Exact dimer ground states of a spin-(1, 1, ½, ½) chain with two dimers per cell

Each cell n ∈ ℤ has spins aₙ, bₙ, cₙ and dₙ of lengths 1, 1, ½ and ½ (ħ = 1), in that order. With Tₙ = aₙ + bₙ and Uₙ = cₙ + dₙ,

H = D + λV, D = Σₙ [0.5 Tₙ² + Uₙ²], V = Σₙ [cₙ·Tₙ + aₙ₊₁·Tₙ + aₙ·Uₙ + bₙ₊₁·Uₙ].

Singlets on these dimers have energy 0. Bracket the range −λ₋ ≤ λ ≤ λ₊ in which no state is lower.

Bounds are rounded outwards (lower ones down, upper ones up), but values after ≈ are rounded to the nearest. Percentages come from the printed bounds.

If C is a spin, or a sum of spins, outside a dimer of total spin T, and has length at most ℓ, then −r T²/2 ≤ C·T ≤ ℓ T²/2, with r = 1 for ℓ = ½ and ℓ + 1 otherwise, the triplet being the worst case. H ≥ 0 as long as each dimer's term in D pays for its terms in λV.

For λ > 0, the terms of V, grouped by dimer, obey (cₙ + aₙ₊₁)·Tₙ ≥ −(5/2) Tₙ²/2 and (aₙ + bₙ₊₁)·Uₙ ≥ −3 Uₙ²/2, so λ₊ ≥ 2/5. H is also the sum of the translates of

0.375 T₁² + 0.125 T₂² + U₁² + λ[c₁·T₁ + a₂·T₁ + a₁·U₁ + b₂·U₁],

which on a₁…b₂ first turns negative at |λ| = 0.5536 for total spin 0, 0.5098 for 1, 0.7128 for 2 and 1.2639 for 3 (and no sooner for any other), so λ₊ ≥ 0.509.

Any state with ⟨λV⟩ < 0 wins once |λ| > ⟨D⟩/|⟨V⟩|. Trial states that gained little or nothing are left out. As a product state that repeats every two cells, couple b₁ + c₂ (spin 3/2) with a₂ to total spin ½, pointing down, so that ⟨b₁·a₂⟩ = −5/3, ⟨a₂·c₂⟩ = −5/6, ⟨bᶻ₁⟩ = −5/9, ⟨cᶻ₂⟩ = −5/18 and ⟨aᶻ₂⟩ = 1/3; likewise b₂ + c₃ with a₃, pointing up; point d₂ up and d₁ down. Per cell this has ⟨D⟩ = 92/27 and ⟨V⟩ = −32/9, so λ₊ ≤ 23/24 ≈ 0.9583. The best state of a finite run, with singlets elsewhere, gives λ₊ ≤ 0.7201 on a₁…b₂ (total spin 0) and 0.7076 on a₁…d₂ (0). Matrix-product states of bond dimension χ give λ₊ ≤ 0.9616/1.4559 ≤ 0.6605 (χ = 8), 0.8476/1.3470 ≤ 0.6293 (χ = 16) and 0.8607/1.3711 ≤ 0.6278 (χ = 32). The shares printed above for a₁…b₂ are rounded, so its optimized bound below is higher. Sharing each term among its copies in a cluster, equally or optimally, gives these lower bounds on λ₊:

best cluster tried of each length | equal shares | optimized | short of 0.6278 by | time
a₁…b₂ | 0.457 | 0.5119 | 18% | 0.06 s
d₁…b₃ | 0.457 | 0.5119 | 18% | 0.08 s
a₁…d₂ | 0.446 | 0.518 | 17% | 0.2 s
a₁…a₃ | 0.470 | 0.576 | 8.3% | 2 s
d₁…a₄ | 0.470 | 0.576 | 8.3% | 8 s

So 0.576 ≤ λ₊ ≤ 0.6278. The lower bound comes from the row a₁…a₃, and the upper from the state with χ = 32, by separate certificates that are not printed.

For λ < 0, the terms of −V, grouped by dimer, obey −(cₙ + aₙ₊₁)·Tₙ ≥ −(3/2) Tₙ²/2 and −(aₙ + bₙ₊₁)·Uₙ ≥ −2 Uₙ²/2, so λ₋ ≥ 2/3. H is also the sum of the translates of

0.475 T₁² + 0.025 T₂² + U₁² + λ[c₁·T₁ + a₂·T₁ + a₁·U₁ + b₂·U₁],

which on a₁…b₂ first turns negative at |λ| = 0.8533 for total spin 1, 0.8549 for 2, 0.8627 for 3 and 0.9322 for 4 (and no sooner for any other), so λ₋ ≥ 0.853.

As a product state that repeats every cell, point a₁, b₁, c₁, d₁ up. Per cell this has ⟨D⟩ = 5 and ⟨V⟩ = 5, so λ₋ ≤ 1. Matrix-product states give λ₋ ≤ 2.8829/2.9786 ≤ 0.9679 (χ = 8) and 1.5067/1.6146 ≤ 0.9332 (χ = 16). The shares printed above for a₁…b₂ are rounded, so its optimized bound below is higher. Clusters give these lower bounds on λ₋:

best cluster tried of each length | equal shares | optimized | short of 0.9332 by | time
a₁…b₂ | 0.616 | 0.854 | 8.5% | 0.03 s
a₁…c₂ | 0.632 | 0.854 | 8.5% | 0.05 s
a₁…d₂ | 0.639 | 0.854 | 8.5% | 0.1 s
a₁…a₃ | 0.803 | 0.878 | 5.9% | 1 s
d₁…a₄ | 0.803 | 0.878 | 5.9% | 8 s

So 0.878 ≤ λ₋ ≤ 0.9332. The lower bound comes from the row a₁…a₃, and the upper from the state with χ = 16, by separate certificates that are not printed.